Slowest relaxation of a stirred mixture of 2 species

N particles react by
2A ⇌ A + B, k = 2 forward, 6 back
2A ⇌ 2B, k = 1 forward, 9 back
A + B ⇌ 2B, k = 1 forward, 3 back
at rates k·nn′/N, or k·n(n − 1)/N for like reactants. Bound the master equation's least nonzero decay rate Δ, over all compositions, as N → ∞.

All bounds are rounded outwards (lower ones down, upper ones up). The percentage width comes from the printed bounds.

Write dp/dt = −Hp/N. Detailed balance holds at A:B = 3:1, so H is similar to a sum of positive terms hᵢⱼ, one for each pair of particles. Two particles: H = [[6,−6,−18], [−4,7,−6], [−2,−1,24]] on AA,AB,BB. So a pair term has norm at most 25.866.

Upper bounds. The fractions obey a′ = −4a² + 5ab + 21b², b′ = 4a² − 5ab − 21b². Near an equilibrium, linear observables are eigenfunctions up to an error of order 1/√N, so each nonzero eigenvalue x of the linearized dynamics is at least Δ. Its matrix is minus the Jacobian. For example, by composition A:B,
3:1 has [[19,−57], [−19,57]]/4, x(x − 19) = 0, so Δ ≤ 19.

Lower bounds. H² sums products of pair terms that coincide (≥ 0), share one particle (T) or are disjoint (R ≥ 0). If T + tR ≥ κH for n particles and some fixed t, averaging over the n-subsets of N particles gives T + tR(n − 3)/(N − 3) ≥ κH(N − 2)/(n − 2). For large N the left side is at most H², so Δ ≥ κ/(n − 2). For n = 3, κ is the least generalized eigenvalue away from the zero mode. On the class of connected states on which H acts:
AAA,AAB,ABB,BBB: H = [[18,−12,−18,0], [−12,20,−18,−54], [−6,−6,38,−18], [0,−2,−2,72]], T = [[288,−228,−288,972], [−228,506,−486,−3132], [−96,−162,920,−1314], [36,−116,−146,3474]], 7κ³ − 626κ² + 16531κ − 131040 = 0, κ = 15.12
So Δ ≥ 15.1.
For n = 4, t = 1, κ is the least generalized eigenvalue away from the zero mode. On the class of connected states on which H acts:
AAAA,AAAB,AABB,ABBB,BBBB: H = [[36,−18,−18,0,0], [−24,39,−30,−54,0], [−12,−15,58,−36,−108], [0,−6,−8,93,−36], [0,0,−2,−3,144]], T + R = [[1368,−900,−648,1620,1944], [−1200,2202,−1692,−4536,5184], [−432,−846,3504,−3780,−17496], [240,−504,−840,7278,−6984], [24,48,−324,−582,17352]], κ = 33.01
So Δ ≥ 16.5.

Lower bounds on Δ as n grows. Knabe's version uses only the n-particle gap ε and the pair term's norm, and the other columns are κ/(n − 2):
n | largest matrix | gap ε of H ≥ | Knabe (ε − 25.866)/(n − 2) | t = 0 | t = 1 | t = 100 | seconds
3 | 4 | 29.68 | 3.814 | 15.1 | 15.1 | 15.1 | 0.01
4 | 5 | 51.15 | 12.642 | 15.2 | 16.5 | 18.938 | 0.02
5 | 6 | 71.46 | 15.198 | 15.2 | 17.2 | 18.970 | 0.02
7 | 8 | 110.2 | 16.8668 | 15.3 | 17.8 | 18.985 | 0.02
10 | 11 | 167.6 | 17.7 | 15.3 | 18.30 | 18.9918 | 0.02
15 | 16 | 262.8 | 18.2 | 15.3 | 18.56 | 18.9952 | 0.02
25 | 26 | 452.9 | 18.5 | 15.3 | 18.75 | 18.9974 | 0.03

So 18.9974 ≤ Δ ≤ 19, a width of 0.014% of the upper bound. A worst state (uncertified) at n = 25, t = 100 has mean composition 73:27%, against 75:25% for the best equilibrium above.